⁴⁹V in the f7/2–p3/2 shell model with a contact force, spin 5/2

⁴⁹V is modelled as three protons and six neutrons outside an inert ⁴⁰Ca core, in the finite basis of the orbits 0f7/2 and 1p3/2 at ε = 0 and 2.1 MeV. They interact only through the contact force −C b³ δ(r₁ − r₂), for oscillator orbitals of length b, with C = 80 MeV for pairs of isospin 0 and 60 MeV for isospin 1. Bound E, the lowest of the 1,677 levels with spin I = 5/2.

Bounds are rounded outwards (lower ones down, upper ones up). Gaps come from the printed numbers, and each set of other percentages is rounded to sum to 100%, counting any unlisted rest.

Diagonal elements of the interaction V, in MeV:
f7/2–f7/2, J = 0…7: −2.92, −2.04, −0.69, −0.96, −0.34, −0.91, −0.17, −1.59
f7/2–p3/2, J = 2…5: −0.75, −0.83, −0.07, −1.46 (T = 0) and −0.84, 0, −0.26, 0 (T = 1)
p3/2–p3/2, J = 0…3: −2.16, −1.73, −0.43, −1.73
Between J = 0 pairs in f7/2, p3/2, V ≈ [−2.92, −1.16; −1.16, −2.16].

Average over all determinants of protons (f7/2)³, neutrons (f7/2)⁶. Pair counts times means of the unrounded V, isospin 0 then 1, are (81/8)·(−1.297) + 25.875·(−0.417) for f7/2–f7/2. With Σε = 0, this centroid, taken without regard to spin, is −23.92.

H is the sum over 36 pairs of V + (ε₁ + ε₂)/8, whose lowest eigenvalues, with their (J, T), are at least −3.605 (0, 1), −2.574 (1, 0), −1.808 (3, 0) and −1.730 (5, 0). So E ≥ 36·(−3.605) ≥ −129.78. By Sasaki's bound one pair state holds at most (9 − 1)/2 = 4 pairs, so filling the multiplets gives E ≥ 12·(−3.605) + 12·(−2.574) + 12·(−1.808) ≥ −95.85.

Minimizing ⟨H⟩ over two-body density matrices that obey necessary conditions gives a lower bound. Coupled to good angular momentum, the matrix has 30 entries, with ⟨I²⟩ = 35/4 (which fixes the spin only on average) and ⟨T²⟩ ≥ 15/4. D, Q and G require ⟨O†O⟩ ≥ 0 for O = aa, a†a† and a†a, and T1 and T2 require ⟨O†O + OO†⟩ ≥ 0 for a†a†a† and a†a†a, in blocks labelled by the rank and isospin of O. Where a row's optimum clearly violates a block not yet imposed, one is named. The last row gives up isospin averaging, to fix exactly Z = 3 valence protons.
conditions | blocks, largest size | E ≥ | gap | violated eigenvalue | time
D | 12, 3 | −91.28 | 1143% | G(1, 0): −3.6 | 20 ms
DQ | 24, 3 | −91.26 | 1142% | G(1, 0): −3.5 | 30 ms
DG | 28, 4 | −37.18 | 145% | T2(9/2, 1/2): −0.15 | 50 ms
DQG | 40, 4 | −37.18 | 145% | T2(9/2, 1/2): −0.15 | 50 ms
+T1 | 58, 12 | −37.11 | 143% | T2(9/2, 1/2): −0.15 | 0.1 s
+T2 | 79, 34 | −33.01 | 68% | – | 0.3 s
+sharp Z | 86, 68 | −32.06 | 50% | – | 2 s
From above, diagonalization (14,695 states, 2 s) gives −29.34. So −32.06 ≤ E ≤ −29.34 MeV, with the lower bound from the +sharp Z row, whose own certificate isn't printed. Gaps to that upper bound are shares of 5.42 MeV, the trial state's gain below the centroid.

In the trial state, the DQG certificate's squares make up its gap of 7.84 MeV (G 73%, D 27%). Of its 16 G blocks, these matter most. Listed, from unrounded values, are the lowest eigenvalue at the DQ optimum, the MeV lost if the block is dropped, its squares' value in the trial state, and the main transitions in its leading square.
block | eigenvalue | loss | value | transitions
(3, 0) | −3.50 | 5.0 | 1.30 | 61% f7/2→f7/2, 33% p3/2→f7/2, 6% f7/2→p3/2
(5, 0) | −1.55 | 3.6 | 1.34 | 80% f7/2→f7/2, 16% p3/2→f7/2
(2, 0) | −1.55 | 1.5 | 0.60 | 72% p3/2→f7/2, 24% f7/2→p3/2
(1, 1) | −1.00 | 0.92 | 1.21 | 50% p3/2→p3/2, 50% f7/2→f7/2
(1, 0) | −3.50 | 0.43 | 0.13 | 99% p3/2→p3/2
(3, 1) | −0.83 | 0.25 | 0.74 | 51% p3/2→p3/2, 28% p3/2→f7/2, 17% f7/2→f7/2
(2, 1) | −0.25 | 0.14 | 0.24 | 58% p3/2→f7/2, 21% p3/2→p3/2, 18% f7/2→f7/2
(4, 0) | −1.55 | 0.019 | 0.06 | 85% p3/2→f7/2, 14% f7/2→p3/2

The orbits' occupations (uncertified), and the number of pairs in the fullest J = 0 isotriplet:
optimum | f7/2 | p3/2 | pairs
DQ | 5.00 | 4.00 | 23.67
DQG | 7.73 | 1.27 | 3.30
+T1 | 7.67 | 1.33 | 3.31
+T2 | 8.42 | 0.58 | 2.71
diagonalization | 8.59 | 0.41 | 1.79

The lowest level of each of these spins, with the same H, has these two lower bounds and upper bound:
I | DQG | +T2, proton number fixed exactly | E ≤
1/2 | −37.41 | −32.34 | −27.54
3/2 | −37.33 | −32.24 | −29.06
5/2 | −37.18 | −32.06 | −29.34
7/2 | −36.97 | −31.81 | −30.24
9/2 | −36.69 | −31.49 | −28.26
11/2 | −36.36 | −31.09 | −28.70
13/2 | −35.95 | −30.60 | −26.95
These figures can't order I = 1/2, 3/2, 5/2, 9/2, 11/2 or 13/2 against I = 7/2.